Temple's bound for He₄H₂⁹⁺ as a piece of the triangular lattice

Nuclei 1–6, of charges 1, 2, 2, 2, 2, 1, are fixed in the xy plane at (0,2), (1,1), (2,0), (4,0), (5,1) and (6,2), with x in units of 0.6 and y in units of 0.6√3. An electron in ℝ³, at distances r₁, …, r₆ from them, has H = −½Δ − 1/r₁ − 2/r₂ − 2/r₃ − 2/r₄ − 2/r₅ − 1/r₆ in atomic units. We enclose its ground energy E from a trial function's mean ⟨H⟩ and variance σ².

Bounds are rounded outwards (lower ones down, upper ones up), and gaps come from the printed numbers. Each basis's ⟨H⟩ and Eckart's numerator are rounded up, and ρ and Eckart's denominator down.

The point group C₂v makes the sites within {1,6}, {2,5} and {3,4} equivalent. The distances, which the sums use unrounded, are
site | to 1 | to 2 | to 3 | to 4 | to 5 | to 6 | others' charge/distance, summed | ⟨H⟩ in its 1s orbital
1 | 0 | 1.2 | 2.4 | 3.17 | 3.17 | 3.6 | 4.04 | −4.17
2 | 1.2 | 0 | 1.2 | 2.08 | 2.4 | 3.17 | 4.61 | −6.54
3 | 2.4 | 1.2 | 0 | 1.2 | 2.08 | 3.17 | 5.03 | −6.93

The ground state has no node, so the group leaves it unchanged, and all trial functions below are invariant too. If ρ is at most the next level of that symmetry, then ⟨(H−E)(H−ρ)⟩ ≥ 0, so E ≥ ⟨H⟩ − σ²/(ρ − ⟨H⟩) once ⟨H⟩ < ρ. Birman–Schwinger with N Sturmian shells on each of the 6 sites and a bounded tail certifies these floors under the first three such levels:
N | lowest | second | third | time
2 | −11.2 | −10.9 | −8.09 | 10 ms
4 | −8.15 | −7.07 | −5.04 | 20 ms
6 | −7.74 | −6.36 | −4.70 | 50 ms
8 | −7.65 | −6.21 | −4.63 | 0.1 s
12 | −7.62 | −6.14 | −4.61 | 1.6 s
13 | −7.610 | −6.131 | −4.603 | 2.1 s
So take ρ = −6.14.

As a first trial function u, add up
e^(−0.4rᵢ²) + 4e^(−2rᵢ²) + 3e^(−12rᵢ²) for i = 2,5;
10e^(−2rᵢ²) + 6e^(−12rᵢ²) for i = 3,4.
With T = −½Δ and V = T − H, normalized u has ⟨T⟩ = 2.10, ⟨V⟩ = 9.52, ‖Tu‖² = 15.66, 2⟨Tu,Vu⟩ = 62.36 and ⟨V²⟩ = 106.96. So ⟨H⟩ is in [−7.43, −7.42] and σ² = ‖Hu‖² − ⟨H⟩² ≈ 15.66 − 62.36 + 106.96 − 55.09, from unrounded integrals, is at most 5.17, which gives E ≥ −7.43 − 5.17/1.28 ≥ −11.5.

Now give each site Gaussians with exponents 0.1×2.5ʲ, j = 0–31 for s, 1–10 for p, 1–6 for d and 2–4 for f, and keep their combinations of that symmetry; the interval integrals take 7.9 s. Temple uses the Ritz vector, and Lehmann's bound is Temple's maximized over the basis, which grows in j or in angular momentum, whichever gives the smaller σ². The split is the percentage of σ² within 0.06 of a site, from 0.06 to 0.6, and beyond 0.6 (uncertified).
basis | size | ⟨H⟩ | σ² ≤ | split | Temple | Lehmann | its gap/(−E)
s, j≤3 | 12 | −7.289 | 5.77 | 36/52/12 | −12.32 | −11.77 | 59%
s, j≤6 | 21 | −7.486 | 3.87 | 77/16/7 | −10.37 | −9.89 | 32%
s, j≤10 | 33 | −7.492 | 1.16 | 58/19/23 | −8.35 | −8.29 | 11%
s, j≤15 | 48 | −7.492 | 0.553 | 13/38/49 | −7.91 | −7.88 | 5.1%
sp, j≤15 | 108 | −7.5918 | 0.111 | 60/14/26 | −7.669 | −7.665 | 0.96%
sp, j≤20 | 123 | −7.5918 | 0.0508 | 14/29/57 | −7.627 | −7.624 | 0.42%
spd, j≤20 | 177 | −7.59617 | 0.0104 | 65/13/22 | −7.6034 | −7.6030 | 0.090%
spd, j≤25 | 192 | −7.59617 | 0.00444 | 18/30/52 | −7.5993 | −7.5989 | 0.036%
spdf, j≤25 | 228 | −7.596366 | 0.00111 | 66/15/19 | −7.59713 | −7.59704 | 0.0089%
spdf, j≤31 | 246 | −7.596366 | 0.000465 | 20/35/45 | −7.59669 | −7.59661 | 0.0032%
In the last row Temple's bound is 0.000465/1.46 ≈ 0.00032 under ⟨H⟩, and beats the Sturmian floor −7.610.

Raising the top exponent from 24 to 954 divides σ² by 3.3 and lifts Temple's bound by 2.0, while the unrounded ⟨H⟩ moves by 0.006. A missing cusp costs variance in proportion to (charge × ψ)² at the site. The best ψ has |ψ| = 0.030 at {1,6}, |ψ| = 0.53 at {2,5} and |ψ| = 1.1 at {3,4}, which, counting every site, predicts shares of <1%, 19% and 81%; within 0.06 of the sites, the row s, j≤6 has <1%, 20% and 80%.

Leaving out some of the 246 functions moves the two unrounded bounds as follows:
left out | ⟨H⟩ rises by | Lehmann falls by
j>10 | 2.5×10⁻⁵ | 0.40
exponents up to 0.25 | 7.2×10⁻⁶ | 3.0×10⁻⁵
p | 0.0071 | 0.059
d | 0.0028 | 0.017
f | 0.00020 | 0.0018
those on {1,6} | 5.7×10⁻⁵ | 0.00057
those on {2,5} | 0.042 | 0.021
those on {3,4} | 0.22 | 0.22

The second level's floor from N = 2, −10.9, is under E itself and can't serve as ρ. With ρ = −7.07 from N = 4, Temple's last gap would be 0.00088 in place of 0.00032. Ignoring symmetry, ρ couldn't exceed the first excited level, about −6.788 (uncertified), which would widen the gap at least 1.8-fold. Lehmann's method with two levels under ρ = −4.61 gives E ≥ −7.59649. Its floor for the second level of this symmetry, with the second Ritz value, puts that level in [−6.10889, −6.10863], which is [1.48747, 1.48786] above E. By Eckart's inequality, at most (⟨H⟩ − E)/(ρ − E) ≤ 0.00013/1.45 ≤ 9.0×10⁻⁵ of the last Ritz vector's squared norm lies outside the true state. Altogether −7.59649 ≤ E ≤ −7.596366.